The Neumann gap of a polyomino of 15 squares

· · A · ·
B C D E F
G H I J K
L M N · ·
O · · · ·

With ∂ψ/∂n = 0 on the boundary of these 15 unit squares, the continuum −∇² has λ₁ = 0. Bound λ₂. Where is its eigenfunction steepest?

Bounds are rounded outwards (lower ones down, upper ones up). Widths come from the printed bounds.

Let m be the mean of ψ on a square. Over adjacent pairs, Σ(m − m′)² ≤ ∫|∇ψ|², and the variance within the squares is at most ∫|∇ψ|²/π². Adding the variances between and within them gives 1/λ₂ ≤ 1/a + 1/π², where a is the gap of the squares' graph Laplacian.

Dropping BG, CH, EJ, FK, LM and MN leaves a tree. Join every pair of squares by its path. By Cauchy–Schwarz, 15/a is at most the largest total length of the paths through one link.

link | smaller side | sizes | each side's summed distances to it | total length
DI | ABCDEF | 6, 9 | 7, 16 | 6×9 + 9×7 + 6×16 = 213
HI | GHLMO | 5, 10 | 7, 17 | 5×10 + 10×7 + 5×17 = 205
GH | GLO | 3, 12 | 3, 28 | 3×12 + 12×3 + 3×28 = 156
GL | LO | 2, 13 | 1, 40 | 2×13 + 13×1 + 2×40 = 119
CD | BC | 2, 13 | 1, 29 | 2×13 + 13×1 + 2×29 = 97
DE | EF | 2, 13 | 1, 29 | 2×13 + 13×1 + 2×29 = 97
IJ | JK | 2, 13 | 1, 26 | 2×13 + 13×1 + 2×26 = 91
LO | O | 1, 14 | 0, 53 | 14 + 53 = 67
BC | B | 1, 14 | 0, 42 | 14 + 42 = 56
EF | F | 1, 14 | 0, 42 | 14 + 42 = 56
JK | K | 1, 14 | 0, 39 | 14 + 39 = 53
HM | M | 1, 14 | 0, 33 | 14 + 33 = 47
AD | A | 1, 14 | 0, 31 | 14 + 31 = 45
IN | N | 1, 14 | 0, 28 | 14 + 28 = 42

So a ≥ 5/71 and λ₂ ≥ 0.0699. The full Laplacian has the diagonal (1, 2, 3, 4, 3, 2, 3, 4, 4, 3, 2, 3, 3, 2, 1). With 0.291 taken off it, the pivots are 0.709, 1.71, 2.12, 1.83, 2.16, 1.25, 1.91, 2.09, 1.88, 0.812, −2.45, 2.10, 1.71, 1.24, 0.00041. Only K's is negative, so a > 0.291 and λ₂ ≥ 0.282. From above, try a bilinear ψ with these corner values:

  ·   ·  −9  −8   ·   ·
 10   7  −4 −10 −19 −22
 11   8   1  −9 −18 −22
 15  12   5  −4 −18 −22
 20  17   7   4   ·   ·
 22  23   ·   ·   ·   ·

Summed from A to O, ∫|∇ψ|² = (100 + 60 + 556 + 454 + 492 + 76 + 150 + 390 + 664 + 856 + 96 + 204 + 516 + 402 + 118)/6 = 2567/3, ∫ψ² = (2200 + 2946 + 598 + 1312 + 7302 + 14800 + 4836 + 1716 + 442 + 5824 + 14448 + 9318 + 4038 + 516 + 15184)/36 = 21370/9 and ∫ψ = −7/4. Without its mean, ψ gives λ₂ ≤ 0.361. On triangles of diameter h, Crouzeix–Raviart elements with Liu's correction, and conforming linear ones, give these lower and upper bounds:

h | edges | lower | upper | width/upper | time
1 | 100 | 0.306 | 0.361 | 15% | 9 ms
1/2 | 380 | 0.321 | 0.342 | 6.1% | 20 ms
1/4 | 1480 | 0.3272 | 0.3349 | 2.3% | 40 ms
1/8 | 5840 | 0.3295 | 0.3324 | 0.87% | 0.3 s (also bounding λ₃ to λ₆)

As the last mesh also gives λ₃ ≥ 0.731, the level is simple. An accurate trial state spends these percentages of its kinetic energy in each square, uncertified:

 ·  ·  1  ·  ·
 2  9 10  8  2
 3  9 15 14  2
 6  9  7  ·  ·
 3  ·  ·  ·  ·

D, I and J take 39% of it, on 20% of the area.